Casimir bounds for spins 1/2 on a triangulated polyhedron with 10 vertices

All 10 sites have spin s = 1/2. H = Σ J Sᵢ·Sⱼ over 24 bonds:
J = 4 on 3–6, 3–8, 4–6, 4–8, 6–7, 6–9, 7–8, 8–9
J = 1 on 1–2, 1–3, 1–7, 1–8, 2–3, 2–6, 2–7, 3–4, 4–5, 4–10, 5–6, 5–9, 5–10, 7–9, 8–10, 9–10
Bound E₀, the lowest of its 1024 energies, by splitting H into solvable pieces.

Bounds are rounded outwards (lower ones down, upper ones up). Gaps, the slack and its shares come from the printed numbers.

If H is a sum of pieces, E₀ is at least the sum of their lowest eigenvalues. S(A) sums the spins on the sites A, so S(A)² = Σ s(s+1) + 2Σ Sᵢ·Sⱼ. Two such spins of sizes a and b, coupled to c (written a ⊗ b → c), have S(A)·S(B) = [c(c+1) − a(a+1) − b(b+1)]/2. Images are under the 8 symmetries generated by (3 7)(4 9), (1 2)(5 10)(6 8) and (1 5)(2 10)(3 4)(6 8)(7 9).

Minimizing each bond, E₀ ≥ −16×(1/2)×(1/2 + 1) − 8×4×(1/2)×(1/2 + 1) = −36. That would need S₆·S(2,3,4,5,7,9) = −6×0.75 = −4.5, below its minimum −2.

A star is a site with some of its neighbours. A linear program shares the couplings among stars:
  0.5 S₆·S(2,3,4,5,7,9) ≥ −0.5×(1/2)×(3 + 1) = −1; likewise S₈·S(1,3,4,7,9,10)
  0.5 S₃·S(1,2,4,6,8) ≥ −0.5×(1/2)×(5/2 + 1) = −0.875; likewise S₄·S(3,5,6,8,10), S₇·S(1,2,6,8,9) and S₉·S(5,6,7,8,10)
  0.5 S₁·S(2,3,7,8) ≥ −0.5×(1/2)×(2 + 1) = −0.75; likewise S₂·S(1,3,6,7), S₅·S(4,6,9,10) and S₁₀·S(4,5,8,9)
  3 S₆·S(3,4,7,9) ≥ −3×(1/2)×(2 + 1) = −4.5; likewise S₈·S(3,4,7,9)
Pairs in several pieces get their full J: 2×0.5 = 1 on 1–2, 1–3, 1–8, 3–4; 3 + 2×0.5 = 4 on 3–6 (and pairs equivalent by symmetry). So E₀ ≥ −2×1 − 4×0.875 − 4×0.75 − 2×4.5 = −17.5. No weights do better: ⟨Sᵢ·Sⱼ⟩ = −0.75 on 1–2, 5–10; −0.25 on 1–3, 1–7, 1–8, 2–3, 2–6, 2–7, 4–5, 4–10, 5–6, 5–9, 8–10, 9–10; −0.5 on 3–4, 7–9; −0.375 on 3–6, 3–8, 4–6, 4–8, 6–7, 6–9, 7–8, 8–9 obeys all such inequalities at this energy. But it makes S(1,2,3)² = 2.25 + 2×(−0.75 − 2×0.25) = −0.25, below its minimum 0.75.

Adding triangles:
  3 S₆·S(3,4,7,9) ≥ −3×(1/2)×(2 + 1) = −4.5; likewise S₈·S(3,4,7,9)
  0.25 S(1,2,3)² ≥ 0.25×(1/2)×(3/2) = 0.1875; likewise S(1,2,7)², S(4,5,10)² and S(5,9,10)²
  0.25 S(1,3,8)² ≥ 0.25×(1/2)×(3/2) = 0.1875 [8 images]
  0.25 S(3,4,6)² ≥ 0.25×(1/2)×(3/2) = 0.1875; likewise S(3,4,8)², S(6,7,9)² and S(7,8,9)²
Pairs in several pieces get their full J: 2×0.5 = 1 on 1–2, 1–3, 1–8, 3–4; 3 + 2×0.5 = 4 on 3–6 (and pairs equivalent by symmetry). Subtract the squares' s(s+1) terms, 12×0.75 = 9. So E₀ ≥ −2×4.5 + 4×0.1875 + 8×0.1875 + 4×0.1875 − 9 = −15. Bicliques such as S(3,7)·S(1,2,6,8) gain nothing.

S(A)², S(B)² and S(A)·S(B) commute, so mixed pieces are solvable too, bonded or not:
  −0.2 S(3,7)·S(4,5,9,10) − 0.8 S(3,7)² + 0.1 S(4,5,9,10)² is least at 1 ⊗ 1 → 2: −0.2×1 − 0.8×2 + 0.1×2 = −1.6 [2 images]
  S₆·S(2,3,4,7,9) + 0.1 S(2,3,4,7,9)² is least at 1/2 ⊗ 5/2 → 2: (−1.75) + 0.1×8.75 = −0.875 [4 images]
  1.6 S(6,8)·S(3,4,7,9) + 0.3 S(3,4,7,9)² is least at 1 ⊗ 2 → 1: 1.6×(−3) + 0.3×6 = −3
  0.4 S₃·S(1,2,6,8) + 0.05 S(1,2,6,8)² is least at 1/2 ⊗ 2 → 3/2: 0.4×(−1.5) + 0.05×6 = −0.3 [4 images]
  −0.2 S(1,2)·S(6,8) + 0.1 S(1,2)² − 0.1 S(6,8)² is least at 1 ⊗ 1 → 2: −0.2×1 + 0.1×2 − 0.1×2 = −0.2 [2 images]
  0.1 S(1,2,3)² ≥ 0.1×(1/2)×(3/2) = 0.075; likewise S(1,2,7)², S(4,5,10)² and S(5,9,10)²
  −S₃·S₉ ≥ −(1/2)×(1/2) = −0.25; likewise S₄·S₇
Pairs in several pieces get their full J: 4×0.2 + 2×0.1 = 1 on 1–2; 0.4 + 3×0.2 = 1 on 1–3; 0.2 − 0.2 = 0 on 1–4; 2×0.1 − 0.2 = 0 on 1–6; 1 + 2×0.1 − 0.2 = 1 on 1–8; 0.6 + 4×0.2 − 2×0.2 = 1 on 3–4; 1.6 + 2×1 + 0.4 = 4 on 3–6; 0.6 + 5×0.2 − 1.6 = 0 on 3–7; 0.6 + 4×0.2 − 2×0.2 − 1 = 0 on 3–9; 4×0.1 − 2×0.2 = 0 on 6–8 (and pairs equivalent by symmetry). Subtract the squares' s(s+1) terms, 2.8×0.75 = 2.1. So E₀ ≥ −2×1.6 − 4×0.875 − 3 − 4×0.3 − 2×0.2 + 4×0.075 − 2×0.25 − 2.1 = −13.6.

Any state's mean energy bounds E₀ from above. A collinear state with 2, 5, 6, 8 down frustrates 1–3, 1–7, 2–6, 3–4, 4–10, 5–6, 7–9, 9–10 and gives −8×1 − 8×0.25 + 8×0.25 = −8. In a coupled state Sᵢ acts as gᵢS(A) (projection theorem), with g = 1 at first. Joining A to B adds the energy K times the product S(A)·S(B), where K = Σ J gᵢgⱼ over the bonds between them:
  Align S(1,2,6,8) to 2: g = 1/4, inner bonds 3×1×0.25 = 0.75.
  Align S(3,4,7,9) to 2: g = 1/4, inner bonds 2×1×0.25 = 0.5.
  S₅ with S₁₀, 1/2 ⊗ 1/2 → 0: product (0 − 0.75 − 0.75)/2 = −0.75, K = 1, energy −0.75.
  S(1,2,6,8) with S(3,4,7,9), 2 ⊗ 2 → 0: product (0 − 6 − 6)/2 = −6, K = 4×1×(1/4)×(1/4) + 8×4×(1/4)×(1/4) = 2.25, energy −13.5.
So E₀ ≤ 0.75 + 0.5 − 0.75 − 13.5 = −13, with S = 0.

method | certified E₀ | relative gap to −13.106
24 bonds | ≥ −36.000 | 175%
+ 262 stars | ≥ −17.500 | 34%
+ 16 triangles | ≥ −15.000 | 14%
+ 51 bicliques | ≥ −15.000 | 14%
19 pieces as above | ≥ −13.600 | 3.8%
SDP, ⟨O†O⟩ ≥ 0 for O linear in the spins (12 moments, <0.1 s) | ≥ −24.902 | 90%
SDP, O quadratic (121 moments, 0.2 s) | ≥ −13.160 | 0.41%
collinear | ≤ −8.000 | 39%
coupled | ≤ −13.000 | 0.81%
diagonalization (blocks ≤ 90, <0.1 s) | −13.107 to −13.106 | 0

Uncertified ⟨Sᵢ·Sⱼ⟩, averaged over images, in the ground state (coupled state in brackets): −0.248 (−0.250) on 1–2, −0.203 (−0.188) on 1–3, 0.099 (0.125) on 1–8, 0.245 (0.250) on 3–4, −0.371 (−0.375) on 3–6. The last split's slack, −13.106 + 13.6 = 0.494, divides among its pieces by how far their means in that state (from unrounded correlations) exceed their minima:
piece | mean | minimum | share with images
0.4 S₃·S(1,2,6,8) + 0.05 S(1,2,6,8)² | −0.2604 | −0.3 | 32%
−0.2 S(3,7)·S(4,5,9,10) − 0.8 S(3,7)² + 0.1 S(4,5,9,10)² | −1.521 | −1.6 | 32%
0.1 S(1,2,3)² | 0.0944 | 0.075 | 16%
S₆·S(2,3,4,7,9) + 0.1 S(2,3,4,7,9)² | −0.864 | −0.875 | 9%
1.6 S(6,8)·S(3,4,7,9) + 0.3 S(3,4,7,9)² | −2.962 | −3 | 8%
−S₃·S₉ | −0.2455 | −0.25 | 2%
−0.2 S(1,2)·S(6,8) + 0.1 S(1,2)² − 0.1 S(6,8)² | −0.1965 | −0.2 | 1%

Diagonalization finds S = 0 for the ground state. It puts other total spins, led by 1, above −13.045, so at least 0.061 higher.